SU(2) electrons at fillings 1/5, 9/10 and 4/3 of graphene's N = 1 Landau level, above a metal gate

Electrons with two degenerate flavours on the infinite plane are confined to graphene's N = 1 Landau level, with ν particles per flux quantum. Lengths are in magnetic lengths ℓ, and energies in e²/ℓ. A metal plane at distance 1 gives each charge an opposite image. The pair potential is v(r) = 1/r − 1/√(r² + 4), with transform v̂(k) = 2π(1 − exp(−2k))/k. The level's form factor is F = 1 − (1/4)x, with x = k². We bound ε, the least interaction energy per particle less the uniform mean field, over all flavour states, in this projected model.

Bounds are rounded outwards: lower ones and their terms down, and upper ones (the trial states' energies) up. Gaps and percentages come from the printed numbers.

The guiding centres Rⱼ have a structure factor s = ⟨|Σⱼ exp(ik·Rⱼ)|²⟩/N ≥ 0, averaged over angles and without the mean density's peak. Write x = k² and [f] = ∫s f exp(−x/2) dx. A particle has on average aₘ = 2ν − 2(−1)ᵐ + [Lₘ] ≥ 0 partners of relative angular momentum m, with Laguerre's Lₘ(x). Swapping a pair's flavours gives −(−1)ᵐ, so the SU(2) generators' structure factor, also nonnegative, has moments [Lₘ]′ = 3 − (3/2)aₘ for even m and −3 + (1/2)aₘ for odd m. Pairs of holes can't be negative in number either, so aₘ ≥ 12 − 12/ν for odd m and 4 − 4/ν for even m. With U = (1 − (1/4)x)² v̂/(4π), ε = ε₀ + [U]/2, where ε₀ = −½∫U exp(−x/2) dx = −0.24314, rounded down. Since s ≥ 0, any W ≤ U has [W] ≤ [U], and any Y ≥ 0 has [Y] ≥ 0. A certificate is a W whose moment the constraints bound from below. Interval arithmetic proves each inequality for all x > 0.

ν = 1/5.
W = 0.2566L₀ + 0.1185L₁ + 0.0521L₂ + 0.0112L₃ = 0.4384 − 0.2563x + 0.0857x²/2 − 0.0112x³/6 ≤ U

x | 0.5 | 1 | 1.8 | 4 | 7.6 | 10 | 15
U | 0.4098 | 0.2432 | 0.1050 | 0 | 0.1463 | 0.3551 | 0.9759
W | 0.3207 | 0.2231 | 0.1050 | −0.0207 | 0.1461 | 0.2937 | −0.0649

So [W] = 0.358 − 0.8768ν + 0.2566a₀ + 0.1185a₁ + 0.0521a₂ + 0.0112a₃, and ε ≥ −0.24314 + 0.09132 = −0.15182.

ν = 9/10. No short certificate was found that gains much.

ν = 4/3. No short certificate was found that gains much.

Upper bounds come from Hartree–Fock states with full flavours and one partly filled. Uniform occupation f of a flavour gives its particles fε₀. Each crystal starts as named and is iterated towards self-consistency, which changes its pattern where marked. One crystal with nearly the same aₘ as another is left out.

State | ν = 1/5 | ν = 9/10 | ν = 4/3
uniform occupation | −0.0486 | −0.2188 | −0.2026
stripes | −0.1149 (period 4.6) | −0.2238 (period 5.6) | −0.2207 (period 4.1)
triangular Wigner crystal | −0.1359 | −0.2250 (of holes) | −0.2255
triangular crystal of 2-particle bubbles | −0.1258 (relaxed to a honeycomb) | – | −0.2156
triangular crystal of 3-particle bubbles | – | – | −0.2059

Optimized lower bounds follow, first from the pair constraints up to a given m, and last with one group of them left out.

Constraints | ν = 1/5 | ν = 9/10 | ν = 4/3 | Time
s ≥ 0 alone | −0.2432 | −0.2432 | −0.2432 | –
m ≤ 1 | −0.2091 | −0.2432 | −0.2432 | 0.04 s
m ≤ 3 | −0.1519 | −0.2432 | −0.2432 | 0.05 s
m ≤ 5 | −0.1451 | −0.2432 | −0.2432 | 0.06 s
m ≤ 7 | −0.1441 | −0.2432 | −0.2432 | 0.1 s
m ≤ 11 | −0.1441 | −0.2432 | −0.2432 | 0.2 s
m ≤ 15 | −0.1441 | −0.2432 | −0.2432 | 0.2 s
m ≤ 19 | −0.1440 | −0.2432 | −0.2432 | 0.2 s
m ≤ 19 without aₘ ≥ 0 | −0.2432 | −0.2432 | −0.2432 | –
m ≤ 19 without the flavour channel | −0.1440 | −0.2432 | −0.2432 | –
m ≤ 19 without hole pairs | – | – | −0.2432 | –

With gaps relative to the best trial energy:
At ν = 1/5, −0.1440 ≤ ε ≤ −0.1359 (6.0%); at maximal polarization, the pair constraints of the one partly filled flavour give ε ≥ −0.1439.
At ν = 9/10, −0.2432 ≤ ε ≤ −0.2250 (8.1%); at maximal polarization, the pair constraints of the one partly filled flavour give ε ≥ −0.2252.
At ν = 4/3, −0.2432 ≤ ε ≤ −0.2255 (7.8%); at maximal polarization, the pair constraints of the one partly filled flavour give ε ≥ −0.2331.